11 + 5 + 2 unequal charges on the sphere S² with the Yukawa repulsion exp(−2r)/r

18 classical particles lie on the unit sphere in ℝ³: 11 of kind A with charge q = 1, 5 of kind B with charge q = 3 and 2 of kind C with charge q = 6. A pair at chord distance r has the energy qq′ times exp(−2r)/r. Enclose the lowest total energy E₀.

Bounds are rounded outwards (lower ones down, upper ones up). Unless stated otherwise, gaps come from the printed bounds.

Write exp(−2r)/r as f(t), with t = x·y = 1 − r²/2. The zonal polynomials of S² are P₁ = t, P₂ = (3t² − 1)/2, P₃ = (5t³ − 3t)/2, P₄ = (35t⁴ − 30t² + 3)/8, … By the addition theorem, Σ_ij z_i z_j P_k(t_ij) ≥ 0 for any weights z.

First take z = q. Then any h = Σ c_k P_k ≤ f with c₁, c₂, … ≥ 0 gives E₀ ≥ [1444c₀ − 128h(1)]/2, as Σq = 38 and Σq² = 128. That is the Delsarte–Yudin problem for M = 361/32 ≈ 11.281 equal particles. If their low multipoles vanished, a particle's partners would have Σ t^j = M⟨t^j⟩ − 1, with the uniform average ⟨t^j⟩, that is −1, 2.7604, −1, 1.2563, −1, … The best h of degree m touches f at the nodes t of their Gauss or Radau rule, with weights w, and proves 64 Σ w f. The table uses the unrounded t and w.
m | t (w) | f(t) | lower bound
1 | −0.097 (10.28) | 0.03488 | 22.9
2 | −1 (2.48), 0.190 (7.8) | 0.009158, 0.06157 | 32.1
3 | −0.648 (4.74), 0.373 (5.54) | 0.01459, 0.09515 | 38.18
4 | −1 (0.87), −0.475 (4.56), 0.421 (4.85) | 0.009158, 0.01875, 0.1080 | 39.47

A single h touches f at the same t for all pairs, whatever their charges. Instead give pairs of the kinds a and b their own h_ab = c_ab + Σ G_k[a, b] P_k ≤ f. If the matrices G_k are positive semidefinite, each multipole term T_k = ½ Σ_ij q_i q_j G_k[a_i, a_j] P_k(t_ij) is nonnegative, and E is a constant plus Σ_pairs qq′(f − h_ab) + Σ T_k. A certificate of degree 3, checked in interval arithmetic, is
h_AA = 0.09435 + 0.2091 P₁ + 0.169 P₂ + 0.1103 P₃
h_AB = 0.09273 + 0.1786 P₁ + 0.1336 P₂ + 0.0686 P₃
h_AC = 0.08579 + 0.1477 P₁ + 0.0982 P₂ + 0.0401 P₃
h_BB = 0.0872 + 0.1526 P₁ + 0.1057 P₂ + 0.0429 P₃
h_BC = 0.07882 + 0.1262 P₁ + 0.0777 P₂ + 0.025 P₃
h_CC = 0.07022 + 0.1044 P₁ + 0.0572 P₂ + 0.0146 P₃
The G_k pass an exact positivity test, with determinants 3.5×10⁻¹⁰, 1.2×10⁻⁹, 1.6×10⁻¹⁰. The constant is qq′c_ab for each pair, less ½q² Σ_k G_k[a, a] for each particle:
E₀ ≥ 55 × 0.09435 + 165 × 0.09273 + 132 × 0.08579 + 90 × 0.0872 + 180 × 0.07882 + 36 × 0.07022 − 5.5 × 0.4884 − 22.5 × 0.3012 − 36 × 0.1762 = 40.5711.

Semidefinite programs give the best certificates. The middle columns are the dual optimum's nearest shell with at least 0.05 partners, as t (partners), and are uncertified.
degree | A around A | A around B | A around C | B around B | B around C | C around C | lower bound | seconds
1 | 0.027 (10) | −0.028 (11) | −0.104 (11) | −0.085 (4) | −0.163 (5) | −0.246 (1) | 23.2 | 0.07
2 | 0.362 (7.97) | 0.286 (8.96) | 0.179 (6.68) | 0.203 (2.55) | 0.087 (4.23) | −0.042 (1) | 33.1 | 0.1
3 | 0.597 (6.27) | 0.498 (4.6) | 0.354 (6.04) | 0.388 (2.72) | 0.229 (2.86) | 0.053 (0.66) | 40.60 | 0.1
5 | 0.751 (3.49) | 0.612 (2.75) | 0.442 (6.95) | 0.454 (3.09) | 0.258 (1.34) | 0.021 (0.93) | 44.572 | 0.2
7 | 0.777 (1.8) | 0.631 (4.04) | 0.504 (5.95) | 0.438 (1.9) | 0.281 (1.76) | −0.44 (1) | 45.240 | 0.3
12 | 0.771 (1.61) | 0.64 (3.81) | 0.507 (6.71) | 0.47 (2) | 0.304 (0.84) | −0.39 (1) | 45.358 | 0.8
20 | 0.771 (1.6) | 0.64 (3.83) | 0.507 (6.69) | 0.47 (1.98) | 0.304 (0.86) | −0.391 (1) | 45.358 | 1.6

The best of 800 numerical descents (point group Cs) has its nearest pairs in these ranges (up to four in a row).
pairs | t (partners) | energy of all such pairs
A around A | 0.78 to 0.7 (2), 0.28 (0.36), 0.21 to 0.1 (2.73), 0.01 (0.36) | 5.2854
A around B | 0.68 to 0.62 (4), 0.24 (0.2), 0.17 to 0.15 (0.6), 0.07 to 0.02 (0.6) | 16.1680
A around C | 0.54 to 0.47 (5), −0.08 (1), −0.16 (1), −0.54 to −0.55 (2) | 10.1425
B around B | 0.47 to 0.43 (1.2), 0.004 (0.8), −0.16 to −0.22 (1.2), −0.65 (0.4) | 5.0446
B around C | 0.33 to 0.28 (2), −0.15 (1), −0.3 (1), −0.98 (1) | 8.1122
C around C | −0.41 (1) | 0.7455
So 45.358 ≤ E₀ ≤ 45.499. Relative to the upper bound, the gap is 13% with a single h of degree 4, and with matrices 49% at degree 1, 27% at 2, 11% at 3, 2.0% at 5, 0.57% at 7, 0.31% at 12 and 0.31% at 20.

From unrounded values, the last gap comes from f − h on AB pairs (17%), T₁ (11%), f − h on AA pairs (11%), T₈ (11%) and other terms, each no larger (50% in all). In the degree-20 certificate, the top eigenvectors of G₁, G₂, …, times the charges, weight a C 3.74, 2.88, 1.85, 0.79, −0.21, −1.04, −1.52, −1.37 times as much as an A, against the charge ratio 6.